Exactly solvable pieces for the spin-3/2 Heisenberg model on a modulated body-centred cubic lattice, J = (−1, 2/3, 1)

Spins 3/2 sit on an infinite body-centred cubic lattice with a periodic pattern of couplings. Its 3D cell has four sites (A1 to A4), and A4(0,0,−1) is A4 shifted by (0,0,−1) cells. Each cell's 16 bonds form three symmetry classes:
class 1, J₁ = −1: A1–A2, A1–A3, A2–A4, A3–A4(0,0,−1) (making chains)
class 2, J₂ = 2/3: A1–A2(1,0,0), A1–A2(0,−1,0), A1–A3(−1,0,0), A1–A3(0,−1,0), A2–A4(−1,0,0), A2–A4(0,−1,0), A3–A4(1,0,−1), A3–A4(0,−1,−1) (making separate nets)
class 3, J₃ = 1: A1–A2(1,−1,0), A1–A3(−1,−1,0), A2–A4(−1,−1,0), A3–A4(1,−1,−1) (making chains)
H = Σ J Sᵢ·Sⱼ counts each bond once, with ħ = 1. Bound the ground-state energy per site, e.

Decimal bounds are rounded outwards (lower ones down, upper ones up). Gaps and percentages come from the printed numbers.

Let cₖ be the mean of ⟨S·S⟩ over class k. The classes have 1, 2 and 1 bonds per site, so e = −c₁ + (4/3)c₂ + c₃. An operator inequality on a small piece, averaged over its symmetry copies, constrains c₁, c₂ and c₃ in any state. Minimizing e under such constraints gives a lower bound. A piece's sites are numbered as listed, and a sum of spins shares its letter with its quantum number.

Single bonds allow −15/4 ≤ c₁, c₂, c₃ ≤ 9/4, so e ≥ −11, with the optimum c = (9/4, −15/4, −15/4).

Stars.
(a) On the four-arm star {A1, A2(1,0,0), A2(0,−1,0), A2(1,−1,0), A3(−1,−1,0)}, K = S₂+S₃+S₄+S₅ and T = S₁+K give S₁·K = (1/2)T(T+1) − (1/2)K(K+1) − 15/8, with minimum −21/2 at (K, T) = (6, 9/2) (next −9 at (5, 7/2), then −15/2 at (4, 5/2)). Its bonds 1–2, 1–3 (class 2) and 1–4, 1–5 (class 3) give 2c₂ + 2c₃ ≥ −21/2, which the last optimum's −15 violates.
(b) On the six-arm star {A1, A2(1,0,0), A2(0,−1,0), A3(−1,0,0), A3(0,−1,0), A2(1,−1,0), A3(−1,−1,0)}, K = S₂+…+S₇ and T = S₁+K give S₁·K = (1/2)T(T+1) − (1/2)K(K+1) − 15/8, with minimum −15 at (K, T) = (9, 15/2) (next −27/2 at (8, 13/2), then −12 at (7, 11/2)). Its bonds 1–2, 1–3, 1–4, 1–5 (class 2) and 1–6, 1–7 (class 3) give 4c₂ + 2c₃ ≥ −15, which the last optimum's −45/2 violates.
By c₁ ≤ 9/4, (a) and (b), e = (−c₁) + (1/3)(2c₂ + 2c₃) + (1/6)(4c₂ + 2c₃) ≥ −9/4 − 7/2 − 5/2 = −33/4, now at c = (9/4, −9/4, −3).

Complete multipartite pieces.
(c) On the square {A1, A1(1,0,0), A3(0,−1,0), A2(1,−1,0)} (opposite corners first), K = S₁+S₂, L = S₃+S₄ and T = K+L give K·L = (1/2)T(T+1) − (1/2)L(L+1) − (1/2)K(K+1), with minimum −12 at (K, L, T) = (3, 3, 0) (next −11 at (3, 3, 1)). Its bonds 1–3, 2–4 (class 2) and 1–4, 2–3 (class 3) give 2c₂ + 2c₃ ≥ −12, which the last optimum's −21/2 satisfies.
They gain nothing, as c = (9/4, −9/4, −3) still satisfies all 5 inequalities kept for these pieces. The others aren't listed here.

Trial states give upper bounds.
Put the whole cell up, reversing with each step along the second axis. Then 0 of 4, 4 of 8 and 4 of 4 bonds are antiparallel, so c = (9/4, 0, −9/4) and e ≤ −9/2 = −4.5.
On each antiparallel bond, with i up and j down, now apply exp(−2iθ SˣᵢSʸⱼ), and write s = sin θ, u = cos θ. These gates commute, and a partner of spin S shortens a site's mean spin by u^(2S). Summing 2S over a site's partners gives m = 12. With g = uᵐ⁻¹, a gated bond's ⟨S·S⟩ is multiplied by gᵢgⱼ + s(gᵢ + gⱼ), and any other's by u^(2S) for each partner that its ends don't share:
  c₁ = (9/4)u²⁴
  c₂ = −(9/8)u²² + (9/8)u²⁴ − (9/4)su¹¹
  c₃ = −(9/4)u²² − (9/2)su¹¹
At s = 0.07, c ≈ (2.1212, −0.1585, −2.4383) and e ≤ −4.7708.

Each row keeps the pieces above it, except in the last column. Gaps run from the exact fractions above to the −4.7708 of the gated state, relative to its magnitude.
pieces added | inequalities kept for these pieces (the strongest for each left side) | e ≥ | gap | e ≥ from these and single bonds
single bonds | 6 | −11.0000 | 131% | −11.0000
stars | 18 | −8.2500 | 73% | −8.2500
complete multipartite pieces | 5 | −8.2500 | 73% | −9.5000
The last column also rests on:
  for complete multipartite pieces, e = (−c₁) + (1/3)c₂ + (1/2)(2c₂ + 2c₃) ≥ −9/4 − 5/4 − 6 = −19/2
Of the inequalities kept in all rows together, 20 aren't printed above, as no bound in the table needs them.

So −8.2500 ≤ e ≤ −4.7708. The gated state leaves slack 0.1288 in c₁ ≤ 9/4, 5.3064 in (a) and 9.4894 in (b). Multiplied by 1, 1/3 and 1/6, that is 4%, 51% and 45% of the gap of 3.4792. With e ≤ −4.7708, the inequalities above force c₁ ≥ −1.230; c₂ ≤ 0.922.

Varying J₃ alone also uses:
  c₂ + 2c₃ ≥ −33/4, from equal weights on the three-arm star {A1, A2(1,0,0), A2(1,−1,0), A3(−1,−1,0)}
  4c₂ ≥ −21/2, from equal weights on the four-arm star {A1, A2(1,0,0), A2(0,−1,0), A3(−1,0,0), A3(0,−1,0)}
The bound is then a broken line:
J₃ | optimal c | e ≥
0 to 2/3 | (9/4, −21/8, −9/4) | −23/4 − (9/4)J₃
2/3 to 2 | (9/4, −9/4, −3) | −21/4 − 3J₃